Cutting a 12-site piece of the triangular lattice into fragments: lower bounds in the attractive Hubbard model

The sites, with one orbital each, lie on a triangular grid:

       1   2
 3   4   5   6   7
   8       9      10
            11  12

The 17 nearest-neighbour bonds are 1–2, 3–4–5–6–7, 11–12, 1–4, 1–5, 2–5, 2–6, 3–8, 4–8, 5–9, 6–9, 7–10, 9–11 and 10–12. The Hamiltonian is H = −t Σ hᵢⱼ + U Σ nᵢ↑nᵢ↓, where hᵢⱼ = Σσ (c†ᵢσ cⱼσ + h.c.) hops along a bond. Here t = 1 and U = −6, so energies are in units of t.

We bound E₀, the lowest energy of this finite lattice model with 11 electrons, using interacting pieces of at most six sites.

Bounds are rounded outwards (lower ones down, upper ones up, after a tiny safety margin that can shift even round values). Gaps and percentages come from the printed numbers.

From above, the best determinant found gives −36.446 and a Lanczos vector of spin 1/2 over 731,808 determinants gives E₀ ≤ −38.290, with a hopping energy of −12.8. For a lower bound, put xᵢ = nᵢ − 1 and qᵢ = xᵢ²/2. Since Σxᵢ = −1, the on-site terms equal −6Σqᵢ + 3, and any multiple μ(Σxᵢ + 1) can be subtracted. If H is cut into pieces, E₀ is at least the sum of their lowest eigenvalues, each taken over all electron numbers N and spins S (Anderson's bound).

Start with the bonds. Each term is shared equally among those of the 17 pieces that contain it. Here μ = −1.2, which leaves a constant of 4.2. Like pieces share a row.

piece | how many | N, S | energy ≥
−h₁₂ − 2(q₁ + q₂) + 0.4(x₁ + x₂) | 1 | 2, 0 | −3.237
−h₁₄ − 2q₁ − 1.5q₄ + 0.4x₁ + 0.3x₄ | 3 | 2, 0 | −3.064
−h₁₅ − 2q₁ − 1.2q₅ + 0.4x₁ + 0.24x₅ | 3 | 2, 0 | −2.967
−h₃₄ − 3q₃ − 1.5q₄ + 0.6x₃ + 0.3x₄ | 3 | 2, 0 | −3.475
−h₃₈ − 3(q₃ + q₈) + 0.6(x₃ + x₈) | 4 | 0, 0 | −4.201
−h₄₅ − 1.5q₄ − 1.2q₅ + 0.3x₄ + 0.24x₅ | 2 | 2, 0 | −2.788
−h₉,₁₁ − 2q₉ − 3q₁₁ + 0.4x₉ + 0.6x₁₁ | 1 | 2, 0 | −3.636

So E₀ ≥ 4.2 − 3.237 − 3×3.064 − 3×2.967 − 3×3.475 − 4×4.201 − 2×2.788 − 3.636 = −53.571. The pieces' ground states disagree: ⟨q₃⟩ is 0.381 in {3, 4} but 0.500 in {3, 8} (the symmetry-averaged trial state has 0.415). Moving a little of a term to the piece where it contributes the higher energy raises the sum.

The next table tunes the shares, then adds a free-electron piece that spans the whole graph (its minimum is −Σ|one-electron levels|), and then lets overlapping pieces trade terms Sᵢ·Sⱼ, xᵢxⱼ and longer hops that cancel in the sum. Each entry has its own tuned μ. A piece that lies inside a larger one is dropped.

pieces | how many | sites in each | equal | tuned | free piece | trades | gap/hopping energy | seconds
bonds | 17 | 2 | −52.89 | −52.31 | −46.76 | −46.76 | 66% | 2.4
stars (a site and its neighbours) | 8 | 3–6 | −42.30 | −40.72 | −40.72 | −40.67 | 19% | 4.6
connected triples | 27 | 3 | −46.27 | −43.94 | −43.37 | −43.12 | 38% | 5.0
connected sets of four | 44 | 4 | −45.44 | −41.55 | −41.55 | −41.31 | 24% | 39

For the stars, the three steps remove 39%, 0% and 1% of the equal shares' gap.

Here is a whole certificate on the stars, with the shares from the column “tuned” rounded. Here μ = 0.05, which leaves a constant of 2.95. A piece's slack is its mean in the trial state less its bound.

piece | copies | N, S | energy ≥ | slack
−h₁₂ − 0.45h₁₄ − 1.05h₁₅ − 0.95h₂₅ − 0.65h₂₆ − 0.55h₄₅ − 0.7h₅₆ − 0.6h₅₉ − 0.2h₆₉ − 5.95q₁ − 5.8q₂ + 0.05q₄ − 6.1q₅ − 1.6q₆ − 0.4q₉ − 0.1(x₁ + x₅) − 0.05(x₂ + x₆) | 1 | 6, 0 | −12.318 | 0.814
−0.55h₁₄ + 0.05h₁₅ − (h₃₄ + h₃₈ + h₄₈) − 0.45h₄₅ − 0.05q₁ − 6(q₃ + q₈) − 6.05q₄ + 0.05(x₁ + x₅) − 0.05(x₃ + x₄ + x₈) | 1 | 4, 0 | −10.738 | 0.377
−0.05(h₂₅ + h₅₉) − 0.35h₂₆ − 0.3h₅₆ − 0.55h₆₇ − 0.45h₆₉ − 0.2q₂ + 0.1q₅ − 4.55q₆ − q₇ − 0.6q₉ + 0.05x₇ − 0.05x₉ | 1 | 6, 0 | −3.944 | 0.402
−0.35(h₅₉ + h₆₉) − 0.55h₉,₁₁ − 4.75q₉ − 0.9q₁₁ | 1 | tie, 2 to 6 electrons | −3.435 | 0.242
−0.45h₆₇ − 0.5h₇,₁₀ + 0.15q₆ − 4.6q₇ − 0.95q₁₀ − 0.1x₇ − 0.05x₁₀ | 1 | 4, 0 | −3.258 | 0.188
−0.5(h₇,₁₀ + h₁₀,₁₂) − 0.4q₇ − 4.6q₁₀ − 0.5q₁₂ | 1 | 2, 0 or 4, 0 | −3.325 | 0.142
−0.45h₉,₁₁ − 0.5h₁₁,₁₂ − 0.25q₉ − 4.65q₁₁ − 0.6q₁₂ − 0.05x₁₁ | 1 | 2, 0 | −3.287 | 0.179
−0.5(h₁₀,₁₂ + h₁₁,₁₂) − 0.45(q₁₀ + q₁₁) − 4.9q₁₂ − 0.05x₁₂ | 1 | 2, 0 | −3.463 | 0.184

So E₀ ≥ 2.95 − 12.318 − 10.738 − 3.944 − 3.435 − 3.258 − 3.325 − 3.287 − 3.463 = −40.818. The slacks add up to 2.528, which is this certificate's gap, and 32% of that lies in the piece on {1, 2, 4, 5, 6, 9}. The best entry in the table of all the cuts gives −40.67 ≤ E₀ ≤ −38.290.